Lower bounds from spin-reflection positivity for an open sawtooth chain of 4 triangles in the attractive Hubbard model

The nine sites have one orbital each, and the 12 bonds are 1–2–3–4–5, 1–6, 2–6, 2–7, 3–7, 3–8, 4–8, 4–9 and 5–9. The Hamiltonian is H = −t Σ hᵢⱼ + U Σ nᵢ↑nᵢ↓, where hᵢⱼ = Σσ (c†ᵢσ cⱼσ + h.c.) hops along a bond. Here t = 1 and U = −6, so energies are in units of t.

E(N) is the lowest energy of this finite lattice model with N electrons. We certify E(8) and its even neighbours.

Bounds are rounded outwards (lower ones down, upper ones up), unless marked ≈. Differences and percentages come from the printed numbers, and errors marked < are rounded up.

Every multiplet of 8 electrons has a state with four of each spin. Its amplitudes form a 126×126 matrix W, indexed by the up and down occupations a and b. H acts as L(W) = TW + WT + D∘W, where T is the one-body operator for four spinless fermions, ∘ multiplies entries and D(a, b) = −6a·b. So D is minus a Gram matrix.

Replacing a Hermitian W by |W| can't raise that term and changes no other, so some lowest state has W₀ ⪰ 0 (Lieb). If W ≻ 0 and L(W) ⪰ eW, then E(8) tr(W₀W) = tr(W₀L(W)) ≥ e tr(W₀W). This matrix form of Barta's bound needs only 126×126 factorizations for 15,876 amplitudes. The one-electron levels are −2.947, −2.170, −1.159, −0.311, 1 (twice), 1.286, 1.481 and 1.821. W = 1 has L(W) = 2T − 24, so the lowest four give e ≈ 2×(−6.587) − 24 = −37.174. The best determinant found gives −27.15941 and a converged Lanczos vector −28.97354. Errors below are measured from the latter, as shares of the correlation energy between the two, 1.81413.

The matrix exp(−βT) is a number-projected BCS state, and multiplying its entries by exp(−gD), a Gutzwiller factor, keeps it positive. With tr W² = 1 and δ = 10⁻⁷ added to the diagonal, the largest e and the Rayleigh quotient bracket E(8) (a dash is below −100):

β | g = 0 | g = 0.05 | g = 0.1 | g = 0.2 | g = 0.3
0.15 | [−32.6, −27.0] | [−33.5, −26.4] | [−34.3, −25.9] | [−35.5, −25.1] | [−36.2, −24.6]
0.3 | [−31.1, −28.19] | [−31.0, −27.8] | [−32.2, −27.2] | [−34.0, −26.0] | [−35.3, −25.2]
0.4 | [−44, −28.22] | [−29.78, −28.30] | [−31.1, −27.8] | [−33.2, −26.6] | [−34.8, −25.5]
0.7 | [–, −27.0] | [−42, −28.30] | [−30.2, −28.64] | [−31.5, −27.7] | [−33.5, −26.4]
1.5 | [–, −24.8] | [−68, −27.0] | [−40, −28.34] | [−31.8, −28.54] | [−32.3, −27.2]
3 | [–, −24.1] | [−81, −26.4] | [−51, −27.97] | [−50, −28.55] | [−50, −27.4]

The best lower bound here, at β = 0.4 and g = 0.05, errs by 44%, and the best upper bound, at β = 0.7 and g = 0.1, by 18%. Lanczos vectors grown from W = 1 needn't be positive, so δ is tuned for their lower bounds.

steps | least eigenvalue of W | δ | E(8) ≥ | error | E(8) ≤ | error
4 | 6×10⁻⁴ | 0.03 | −30.29 | 73% | −28.327 | 36%
8 | −0.01 | 0.03 | −30.77 | 99% | −28.857 | 6.4%
12 | −0.004 | 0.03 | −31.63 | 146% | −28.961 | 0.69%
16 | −0.001 | 0.003 | −30.37 | 77% | −28.9724 | 0.063%
24 | 2×10⁻⁵ | 3×10⁻⁴ | −29.34 | 20% | −28.97353 | 0.00055%
32 | 3×10⁻⁵ | 10⁻⁵ | −28.986 | 0.69% | −28.97354 | <0.0006%

After 76 Lanczos steps, W's eigenvalues begin 0.668, 0.294, 0.294, 0.265 and 0.222. With δ = 10⁻⁹ it proves −28.97355 ≤ E(8) ≤ −28.97354, in 0.06 s. Other sectors go the same way.

N | size of W | free electrons | E(N) ≥ | E(N) ≤ | E(N) − E(N − 2)
2 | 9 | −5.894 | −8.3118 | −8.3117 | –
4 | 36 | −10.234 | −16.0216 | −16.0215 | [−7.7099, −7.7097]
6 | 84 | −12.552 | −22.8123 | −22.8121 | [−6.7908, −6.7905]
8 | 126 | −13.174 | −28.9736 | −28.9735 | [−6.1615, −6.1612]
10 | 126 | −11.174 | −34.3251 | −34.3250 | [−5.3516, −5.3514]
12 | 84 | −9.174 | −39.6366 | −39.6365 | [−5.3116, −5.3114]

So at N = 8 the next pair costs 0.8096 to 0.8101 more than the last, against 2.622 for free electrons.